The anatomy of a DQG certificate for HNBNH with N–H at 2 Å, (9e, 9o)

The model geometry is planar C2v, with these bond lengths in Å: each B–N 1.32; N1–H1, N2–H2 1.01. Angles: N2–B–N1 167°, H1–N1–B 130°. Dihedral: N2–B–N1–H1 180°. From there N1–H1 and N2–H2 are set to 2 Å, the pieces moving rigidly. H is the Coulomb Hamiltonian of 9 electrons in the 9 natural orbitals of a ²A₂ CASSCF/cc-pVDZ solution, with 6 inner orbitals (4 a₁, 2 b₂) kept full. This finite model is defined by its integrals in double precision, and its lower bounds say nothing about the continuum.

Orbitals (C2v labels; main atomic weights):
1 (b₂): σ(B–N); N 2p 79%, B 2p 18%
2 (b₁): π(B–N); N 2p 60%, B 2p 40%
3 (a₁): mixed; N 2p 49%, H 1s 32%
4 (b₂): σ(N–H); H 1s 55%, N 2p 44%
5 (a₂): nonbonding π; N 2p 99%
6 (a₁): σ*(N–H); H 1s 66%, N 2p 24%
7 (b₂): σ*(N–H); N 2p 54%, H 1s 43%
8 (b₁): π*(B–N); B 2p 59%, N 2p 40%
9 (a₁): σ*(B–N); B 2s 34%, B 2p 30%, N 2p 26%

The determinant Φ with occupations |222210000⟩ and unpaired spins up lies at −134.2830 hartree. E is H's lowest doublet eigenvalue, in millihartree (mEh) from there, and −E will be called the correlation energy. Which spin and symmetry blocks of the D, Q and G conditions carry the lower bound, and which squares hold its slack?

Energy bounds are rounded outwards (lower ones down, upper ones up). The gaps and percentages that follow come from the printed numbers, except the channels' shares in Φ and Ψ, which are rounded to add up to 100%.

⟨H⟩ is linear in the one- and two-electron density matrices (the moments), so its minimum under conditions that every state obeys is a lower bound, here certified in interval arithmetic. The minimizing moments are called the optimum. With annihilators a, occupations n = a†a and their total N, ⟨B†B⟩ ≥ 0 for any linear combination B of monomials aa (D), a†a† (Q) or a†a (G). For aaa (T1) or a†aa (T2), the three-electron terms cancel in ⟨B†B + BB†⟩ ≥ 0. T2′ is ⟨B†B + CC†⟩ ≥ 0, where C is of type a†aa and B adds single annihilators to it. The moments are averaged over the doublet (Φ's and Ψ's below, too), and obey the sum rules ⟨S²⟩ = 3/4 and ⟨X(N − 9)⟩ = 0 for X = 1 or a†a. So the 9 electrons form 12 singlet and 24 triplet pairs, as do the 9 holes. The singlet operators are P(p,q) = (a_p↑a_q↓ + a_q↑a_p↓)/√2, P(p,p) = a_p↑a_p↓ and C(p,q) = (a†_p↑a_q↑ + a†_p↓a_q↓)/√2, and the triplets are represented by R(p,q) = a_p↑a_q↑ and M(p,q) = a†_p↑a_q↓. Each condition thus splits into a singlet and a triplet channel, which are matrices with a row for each operator.

Full CI (2,188 ²A₂ functions) gives a state Ψ with the leading weights |222210000⟩ 0.592, |221111100⟩ 0.120, |222012000⟩ 0.082, |212210010⟩ 0.024, |220012200⟩ 0.021, |220210200⟩ 0.020 and occupations 1.982, 1.911, 1.695, 1.560, 1.018, 0.425, 0.316, 0.070, 0.023. With such a weight, Φ may lie well above the Hartree–Fock determinant, which would make relative gaps look smaller. Another doublet lies only about 42 mEh higher, so an optimum may resemble a mixture of states more than Ψ. Ψ proves E ≤ −256.32 and is numerically exact, so a lower bound's gap to that is its own slack. DQG gives E ≥ −297.1 in 0.3 s, a gap of 40.78 mEh, or 16% of the correlation energy.

The multipliers found write H − L = Σ w B†B, with L the bound and w ≥ 0 in mEh, up to the sum rules and the spin average. So in Φ the squares add up to −L = 297.1 mEh. These are the largest, with the leading terms of each normalized B (all such details are uncertified).
block | terms of B that annihilate Φ | its other terms | w | ⟨B†B⟩ in Φ | product
G singlet B₂ | 0.42 C(2,5) + 0.41 C(1,9) + 0.41 C(5,8) + … | 0.24 C(5,2) + 0.17 C(8,5) − 0.13 C(7,3) + 0.08 C(9,1) + 0.04 C(6,4) + … | 1242 | 0.070 | 86.9
G singlet A₁ | 0.49 C(4,7) − 0.44 C(3,6) + 0.31 C(6,6) + … | 0.30 C(4,4) − 0.26 C(1,1) + 0.24 C(7,4) − 0.22 C(6,3) − 0.18 C(5,5) + … | 527 | 0.11 | 58.0
G singlet B₂ | 0.46 C(4,6) + 0.40 C(1,9) − 0.38 C(3,4) + … | 0.22 C(6,4) − 0.15 C(7,3) + 0.07 C(5,2) + 0.07 C(8,5) + 0.04 C(9,1) + … | 373 | 0.078 | 29.1
D singlet A₁ | 0.66 P(6,6) + 0.41 P(4,7) − 0.35 P(3,6) + … | 0.33 P(4,4) + 0.15 P(3,3) + … | 153 | 0.13 | 19.9
That is 65% of the sum.

In Ψ they add up to the gap, and the bound would be exact if every B annihilated Ψ. These are the largest there.
block | terms of B that annihilate Φ | its other terms | w | ⟨B†B⟩ in Ψ | product
G singlet B₂ | 0.42 C(2,5) + 0.41 C(1,9) + 0.41 C(5,8) + … | 0.24 C(5,2) + 0.17 C(8,5) − 0.13 C(7,3) + 0.08 C(9,1) + 0.04 C(6,4) + … | 1242 | 0.0039 | 4.84
D triplet A₁ | 0.99 R(2,8) + … | none above 0.01 | 256 | 0.016 | 4.10
G singlet A₁ | 0.76 C(2,8) − 0.33 C(3,9) − 0.30 C(9,9) + … | −0.23 C(1,1) + 0.19 C(5,5) + 0.15 C(8,2) + 0.10 C(4,4) − 0.09 C(9,3) + … | 288 | 0.0092 | 2.65
G singlet A₁ | 0.49 C(4,7) − 0.44 C(3,6) + 0.31 C(6,6) + … | 0.30 C(4,4) − 0.26 C(1,1) + 0.24 C(7,4) − 0.22 C(6,3) − 0.18 C(5,5) + … | 527 | 0.0031 | 1.63
That is 32% of the sum.

Each channel's share of those two sums, over all its squares before rounding, and the bound without it:
channel | rows | in Φ | in Ψ | E ≥ without it | factor on the gap
D singlet | 45 | 15% | 7% | −305.8 | ×1.21
D triplet | 36 | < 1% | 16% | −299.3 | ×1.05
Q singlet | 45 | 7% | 9% | −306.2 | ×1.22
Q triplet | 36 | < 1% | 3% | −297.6 | ×1.01
G singlet | 81 | 67% | 44% | −1980 | ×42.3
G triplet | 81 | 11% | 21% | −310.7 | ×1.33

Without the G singlet, the optimum violates G, for example on orbitals 2 [π(B–N)], 5 [nonbonding π] and 8 [π*(B–N)]. Take B₁ = a†₅↑a₈↑ and B₂ = a†₅↑a₂↑.
rounded mean of | Ψ | optimum
B₁†B₁ = (1−n₅↑)n₈↑ = n₈↑ − n₅↑n₈↑ | 0.026 | 0.216
B₂†B₂ = n₂↑(1−n₅↑) = n₂↑ − n₂↑n₅↑ | 0.481 | 0.103
B₁†B₂ = (1 − n₅↑)a†₈↑a₂↑ | −0.044 | −0.320
In the last column the cross term's size exceeds the Cauchy–Schwarz limit √(0.216×0.103) = 0.149. For B = B₁ + B₂, ⟨B†B⟩ = 0.216 + 0.103 − 2×0.320 = −0.321, against 0.419 in Ψ.

Without the G triplet, the optimum violates G, for example on orbitals 3 [mixed] and 6, 7 [σ*(N–H)]. Take B₁ = a†₆↑a₆↓, B₂ = a†₃↑a₆↓ and B₃ = a†₇↑a₇↓.
rounded mean of | Ψ | optimum
B₁†B₁ = (1−n₆↑)n₆↓ = n₆↓ − n₆↑n₆↓ | 0.079 | 0.160
B₂†B₂ = (1−n₃↑)n₆↓ = n₆↓ − n₃↑n₆↓ | 0.078 | 0.051
B₃†B₃ = (1−n₇↑)n₇↓ = n₇↓ − n₇↑n₇↓ | 0.085 | 0.021
B₁†B₂ = −n₆↓a†₃↑a₆↑ | −0.011 | −0.092
B₁†B₃ = a†₆↓a₆↑a†₇↑a₇↓ = a†₆↓a†₇↑a₇↓a₆↑ | −0.062 | −0.072
B₂†B₃ = a†₆↓a₃↑a†₇↑a₇↓ = a†₆↓a†₇↑a₇↓a₃↑ | 0.005 | −0.008
For B = B₁ + B₂ + B₃, the last column gives ⟨B†B⟩ = 0.160 + 0.051 + 0.021 − 2×0.092 − 2×0.072 − 2×0.008 = −0.112, against 0.106 in Ψ.

Without the Q singlet, the optimum violates Q, for example on orbitals 2 [π(B–N)] and 5 [nonbonding π]. Take B₁ = a†₅↑a†₅↓ and B₂ = a†₂↑a†₂↓.
rounded mean of | Ψ | optimum
B₁†B₁ = (1−n₅↑)(1−n₅↓) = 1 − n₅↑ − n₅↓ + n₅↑n₅↓ | 0.006 | 0.130
B₂†B₂ = (1−n₂↑)(1−n₂↓) = 1 − n₂↑ − n₂↓ + n₂↑n₂↓ | 0.011 | 0.038
B₁†B₂ = a₅↓a₅↑a†₂↑a†₂↓ = a†₂↑a†₂↓a₅↓a₅↑ | −0.002 | −0.146
In the last column the cross term's size exceeds the Cauchy–Schwarz limit √(0.130×0.038) = 0.070. For B = B₁ + B₂, ⟨B†B⟩ = 0.130 + 0.038 − 2×0.146 = −0.124, against 0.013 in Ψ.

Without the D singlet, the optimum violates D, for example on orbitals 4 [σ(N–H)] and 6 [σ*(N–H)]. Take B₁ = a₄↓a₄↑ and B₂ = a₆↓a₆↑.
rounded mean of | Ψ | optimum
B₁†B₁ = n₄↑n₄↓ | 0.698 | 0.702
B₂†B₂ = n₆↑n₆↓ | 0.133 | 0.035
B₁†B₂ = a†₄↑a†₄↓a₆↓a₆↑ | −0.261 | −0.230
In the last column the cross term's size exceeds the Cauchy–Schwarz limit √(0.702×0.035) = 0.157. For B = B₁ + 3B₂, ⟨B†B⟩ = 0.702 + 9×0.035 − 6×0.230 = −0.363, against 0.329 in Ψ.

Without the D triplet, the optimum violates D, for example on orbitals 2 [π(B–N)] and 8 [π*(B–N)]. For B = a₈↑a₂↑, B†B = n₂↑n₈↑ has the mean 0.017 in Ψ, but −0.007 in that optimum.

Dropping a single symmetry block of G gives these lower bounds, and factors on the gap.
symmetry | rows | singlet | triplet
A₁ | 23 | −495 (×5.85) | −304.4 (×1.18)
A₂ | 18 | −299.9 (×1.07) | −297.4 (×1.01)
B₁ | 18 | −300.2 (×1.08) | −297.2 (×1.00)
B₂ | 22 | −1825 (×38.5) | −300.8 (×1.09)

Adding three-index channels to DQG, one at a time:
added | rows | E ≥ | gap closed | seconds
T1 doublet | 240 | −281.6 | 38% | 0.6
T1 quartet | 84 | −292.5 | 11% | 0.2
T2′ doublet | 738 | −262.51 | 85% | 2.9
T2′ quartet | 324 | −282.0 | 37% | 0.5
all four | 1386 | −261.78 | 87% | 3.7